The saturation field of the extended Hubbard model on the triangular lattice

Spin-½ electrons move on an infinite two-dimensional lattice. The bond vectors, in the lattice basis, are (1,0), (0,1), (1,1). Each site has six bonds.

  H = Σ_bonds [−t T_ij + V q_i q_j] + Σ_sites (U/2) q_i²,

with T_ij = Σ_σ (c†_iσ c_jσ + h.c.) and q_i = n_i − 1. Here t = 1, V = 1 and U = 4. There is n = 1 electron per site. A field adds −ω times the total Sᶻ. What is the least ω = ω_c at which the state with all spins up is a ground state?

Bounds are rounded outwards (lower ones down, upper ones up), and Lanczos's values of Δ up; a tiny safety margin can shift even round values. Percentages come from the printed bounds.

A lower bound on ω_c. The polarized state cannot hop, and is an eigenstate of H with energy 0 per site. If one flipped spin changes H by Δ, a dilute gas of them wins for ω < −Δ. Apply S⁻_i, summed over the cells R with phase exp(ik·R) at k = (0, π). Lanczos's recursion from this state has the diagonal elements 0, 3, 3.6, 4011/965, ≈3.8991 and squared couplings 16, 20, 15.44, ≈16.951. Numbers marked ≈ are rounded from exact fractions, which the later steps use. Two vectors give Δ = 1.5 − √(2.25 + 16) ≤ −2.7720, and further ones −3.8460, −4.1882 and −4.3241.
A larger basis has every configuration, up to translation, that H reaches in a few steps from a flip within one site. With 127 of them, the lowest Δ is about 0.000 at k = (0, 0), −2.473 at (0, π/2), −4.422 at (0, π), −1.307 at (π/3, −π/3), −3.501 at (2π/3, −2π/3), −5.241 at (2π/3, 2π/3) and −4.708 at (π, π/2). At k = (2π/3, 2π/3) the proved bounds are:
steps | configurations | ω_c is at least
1 | 7 | 3.6829
2 | 19 | 4.7340
3 | 37 | 5.0488
4 | 61 | 5.1663
6 | 127 | 5.2405
9 | 271 | 5.2614
12 | 469 | 5.2645
The flip can also fall apart. A hole at k = (2π/3, 2π/3) changes H by at most −0.9999, and a distant down electron at k = (0, 0) by at most −4.0000, so ω_c ≥ 4.9999, which is no better.

An upper bound. Spread the terms of one cell of H − ωSᶻ − μ Σ q_i over equivalent places in a cluster operator h. The whole is then a positive sum of symmetric copies of h, so if all spins up is lowest in each, it is an exact ground state. The table has the least ω for which this was proved, with each type of term's total shared equally and with the shares optimized. Sites are named by position, so 10 is the site at (1,0).
row | sites | bonds | equal weights | optimized | excess over 5.2645 | seconds
(a) | 00 01 | 1 | 13.042 | 13.042 | 148% | <0.1
(b) | 00 01 11 | 3 | 8.353 | 8.353 | 59% | <0.1
(c) | 00 01 10 11 | 5 | 8.508 | 7.575 | 44% | 0.1
(d) | 00 01 02 11 12 | 7 | 8.046 | 7.111 | 35% | 0.3
(e) | 00 01 02 11 12 22 | 9 | 7.934 | 6.844 | 30% | 0.9
(f) | 00 01 10 11 12 21 | 9 | 8.195 | 6.798 | 29% | 1
(g) | 00 01 10 11 12 21 22 | 12 | 7.536 | 6.569 | 25% | 3

Row (a), with sites numbered from 1 as listed, has bonds 12. At ω = 13.05 and μ = 0, take
  h = −3 T_12 + 2(q_1² + q_2²)/2 + 3 q_1 q_2 − 13.05(Sᶻ_1 + Sᶻ_2)/2.
All spins up has −6.525. With Sᶻ lower by ½, 1, 3/2, … the lowest levels exceed that by about 1.26, 0.004, 7.79, 13.05. So ω_c ≤ 13.05. The table's 13.042 has a separate certificate, not shown, with less rounded coefficients.

Row (b) has bonds 12 13 23. At ω = 8.36 and μ = 0.17, take
  h = −3(T_12 + T_13 + T_23)/3 + 2(q_1² + q_2² + q_3²)/3 + 3(q_1 q_2 + q_1 q_3 + q_2 q_3)/3 − 0.17(q_1 + q_2 + q_3)/3 − 8.36(Sᶻ_1 + Sᶻ_2 + Sᶻ_3)/3.
All spins up has −4.18. The levels exceed that by about 0.003, 0.003, 1.01, 2.79, 5.58, 8.36. So ω_c ≤ 8.36. The table's 8.353 has a separate certificate.

Row (e) has bonds 12 14 23 24 25 35 45 46 56. At ω = 6.85 and μ = −0.777, take
  h = −1.695(T_12 + T_14 + T_23 + T_35 + T_46 + T_56)/6 − 1.305(T_24 + T_25 + T_45)/3 + 0.215(q_1² + q_3² + q_6²)/3 + 1.785(q_2² + q_4² + q_5²)/3 + 1.281(q_1 q_2 + q_1 q_4 + q_2 q_3 + q_3 q_5 + q_4 q_6 + q_5 q_6)/6 + 1.719(q_2 q_4 + q_2 q_5 + q_4 q_5)/3 + 0.07(q_1 + q_3 + q_6)/3 + 0.707(q_2 + q_4 + q_5)/3 − 1.898(Sᶻ_1 + Sᶻ_3 + Sᶻ_6)/3 − 4.952(Sᶻ_2 + Sᶻ_4 + Sᶻ_5)/3.
All spins up has −3.425. The levels exceed that by about 0.003, 0.001, 0.12, 0.31, 0.51, 0.74, 1.43, 2.08, 2.85, 3.99, 5.66, 6.85. So ω_c ≤ 6.85. The table's 6.844 has a separate certificate.

Row (f) has bonds 12 13 14 24 25 34 36 45 46. At ω = 6.8 and μ = −1.052, take
  h = −0.549(T_12 + T_13)/2 − 0.549 T_14 − 1.001(T_24 + T_34)/2 − 0.45(T_25 + T_36)/2 − 0.451(T_45 + T_46)/2 + 0.224 q_1² + 0.372(q_2² + q_3²)/2 + 1.246 q_4² + 0.158(q_5² + q_6²)/2 − 0.195(q_1 q_2 + q_1 q_3)/2 + 0.626 q_1 q_4 + 1.25(q_2 q_4 + q_3 q_4)/2 − 0.213(q_2 q_5 + q_3 q_6)/2 + 1.532(q_4 q_5 + q_4 q_6)/2 + 0.2 q_1 + 0.351(q_2 + q_3)/2 + 0.425 q_4 + 0.076(q_5 + q_6)/2 − 1.241 Sᶻ_1 − 2.272(Sᶻ_2 + Sᶻ_3)/2 − 2.265 Sᶻ_4 − 1.022(Sᶻ_5 + Sᶻ_6)/2.
All spins up has −3.4. The levels exceed that by about 0.04, 0.0003, 0.001, 0.06, 0.27, 0.43, 1.04, 1.64, 2.43, 3.40, 5.63, 6.80. So ω_c ≤ 6.8. The table's 6.798 has a separate certificate.

Row (g) is best, and equal weights reach only 7.536. Result: 5.2645 ≤ ω_c ≤ 6.569. So no larger complex can lie more than 1.3045 per flip below the best of the trial states. The upper bound comes from row (g), by a separate certificate that is not shown.